Onsager's bound for 77 ions in a round harmonic trap

77 classical point ions move in three dimensions: 12 of kind A (charge q = 3, stiffness s = 1), 15 of kind B (charge q = 3, stiffness s = 4) and 50 of kind C (charge q = 1, stiffness s = 6). A pair at distance r has the energy qq′/r, and the trap gives each particle qsρ²/2, where ρ is its distance from the centre. Enclose the lowest energy E₀.

Bounds are rounded outwards (lower ones down, upper ones up). Percentage gaps come from the printed bounds.

Onsager's idea is to smear each charge over a ball of radius a. By Newton's theorem that can only lower the repulsions, and it adds the self-energy 3q²/(5a). The result is a charged fluid, whose energy is convex in its density, so it can't lie below the fluid's equilibrium.

The fluid. A layer that encloses the charge y balances at ρ³ = y/s, and adds (3/2)(sy²)^(1/3) per unit charge, whose integral is 0.9(sy⁵)^(1/3). Stiffer kinds lie inside, with empty gaps between them.
kind | y | ρ | energy
C | 0 to 50 | 0 to 2.027 | 1109.80
B | 50 to 95 | 2.321 to 2.874 | 1856.26
A | 95 to 131 | 4.563 to 5.079 | 1260.96
The total is 4227.02.

Smearing also raises a particle's trap energy by (3/10)qsa². The two costs are least at a³ = q/s, when the ball has the fluid's density, and then total 0.9q²/a. The table uses the unrounded a.
kind | a | cost each | cost in all
A | 1.4422 | 5.61623 | 67.39
B | 0.9086 | 8.9152 | 133.73
C | 0.5503 | 1.63541 | 81.77
Subtracting 282.89 gives E₀ ≥ 3944.1.

The best of 300 numerical descents gives 3944.1 ≤ E₀ ≤ 3995.2. Its particles lie at these ρ:
kind | fluid | crystal | 2a | median distance to the nearest particle of any kind
A | 4.56–5.08 | 12 at 4.73–4.74 | 2.88 | 2.88
B | 2.32–2.87 | 15 at 2.50–2.52 | 1.82 | 1.28
C | 0.00–2.03 | 1 at 0.30, 49 at 0.80–1.93 | 1.10 | 0.90

Overlapping balls account for 0.5% of the gap (uncertified, from unrounded values): 77 BC pairs within 1.46, the closest at 1.22 (0.1%) and 172 CC pairs within 1.10, the closest at 0.85 (0.4%). The rest is the smeared crystal's energy above the fluid's. Relative to the correlation energy, 231.8, by which the crystal undercuts the 4227.02 of the fluid, the gap is 22%. Other shapes, each at its best size, do no better:
smearing | lower bound | gap
hollow spheres | 3930.0 | 28%
Gaussian clouds | 3934.5 | 26%
balls of one radius, 0.828 | 3908.5 | 37%

By the virial theorem the trap holds a third of E₀, so in any ground state its energy is between 1314.7 and 1331.8.